Young-diagram inequalities for the SU(4) chain with bond pattern J, J, J′, J′

For each n ∈ ℤ, the sites aₙ, bₙ, cₙ and dₙ have four states (colours), P swaps two sites, and

H = Σₙ [4 [P(aₙ, bₙ) + P(bₙ, cₙ)] + 3 [P(cₙ, dₙ) + P(dₙ, aₙ₊₁)]].

Bound the ground-state energy per cell, e, in exact rationals.

Bounds and percentage ranges are rounded outwards (lower ends down, upper ends up), but values after ≈ are rounded to the nearest. The gap and percentages come from the printed bounds.

Averaged over n, let x = ⟨P(aₙ, bₙ) + P(bₙ, cₙ)⟩/2 and y = ⟨P(cₙ, dₙ) + P(dₙ, aₙ₊₁)⟩/2, so that e = 8x + 6y. A block here is two groups of sites, with one coupling inside each and one between them. The sum P(A) of all swaps in a group equals Σ(column − row) over the boxes of its Young diagram, which has at most four rows and is written by row lengths. The swaps across are P(A; B) = P(A ∪ B) − P(A) − P(B), and α⊗β → γ gives the diagrams of A, B and A ∪ B. A block's lowest level, averaged over its images under the lattice's symmetries, is a linear inequality on the means, and a linear program combines these.

Single bonds give x ≥ −1 and y ≥ −1, so e ≥ −8 − 6 = −14. Such blocks of three, four, five or six gain nothing in x and y alone.

Bring in the uncoupled p = ⟨P(bₙ, dₙ) + P(dₙ, bₙ₊₁)⟩/2, which must cancel in the end:
- 2P(b₁, d₁; c₁) − P(b₁, d₁) is least for [11]⊗[1] → [111], at 2(−3 + 1) − (−1) = −3, tied with [2]⊗[1] → [21], so 2x + 2y − p ≥ −3.
- P(d₁, a₂, c₂, d₂; b₂) is least for [211]⊗[1] → [2111], at −5 + 2 = −3, so x + p ≥ −3/2.
- P(b₁, c₁, a₂, b₂; d₁) is least for [211]⊗[1] → [2111], at −5 + 2 = −3, so y + p ≥ −3/2.
Then e = (14/5)(2x + 2y − p) + (12/5)(x + p) + (2/5)(y + p) ≥ −42/5 − 18/5 − 3/5 = −63/5 = −12.6. An optimal point is x = −9/10, y = −9/10, p = −3/5.

All two-group blocks of up to six among seven consecutive sites (ordered a₁, b₁, c₁, d₁, a₂, …), with 15 unknowns, give e ≥ −1634/131 ≈ −12.4733 from 8 inequalities, a separate certificate that is not printed. The uncoupled p was picked with hindsight, by trying subsets of the means in this program's certificate.

From above, take products of antisymmetrized blocks. A swap is −1 inside one, and between blocks its mean is the chance of equal colours. Periods of 1, 2 and 3 cells were searched.
- Single sites, repeated every cell: give colour 1 to a₁, c₁ and colour 2 to b₁, d₁. Then x = 0 and y = 0, so e ≤ 0.
- Pairs, repeated every cell: antisymmetrize a₁b₁ in colours {1, 2} and c₁d₁ in colours {3, 4}. Then x = (−1 + 0)/2 = −1/2 and y = (−1 + 0)/2 = −1/2, so e ≤ −7.
- Up to four sites, repeated every cell: antisymmetrize a₁b₁c₁d₁ in a singlet. Then x = −1 and y = (−1 + 1/4)/2 = −3/8, so e ≤ −41/4 = −10.25.

Numerically, weighted clusters of 8 sites certify e ≥ −12.159 (0.6 s for the best cluster tried), and a matrix-product state of bond dimension 32 certifies e ≤ −11.606 (2 s). The gap between the rational bounds −1634/131 (from all two-group blocks) and −41/4 is 2.22, about 15% of the best upper bound's depth below the infinite-temperature energy of 3.5. By the numerical bounds, the rational lower bound's own error is 14 to 40% of that gap.

The matrix-product state has x = −0.903, y = −0.731 and p = −0.352 (uncertified).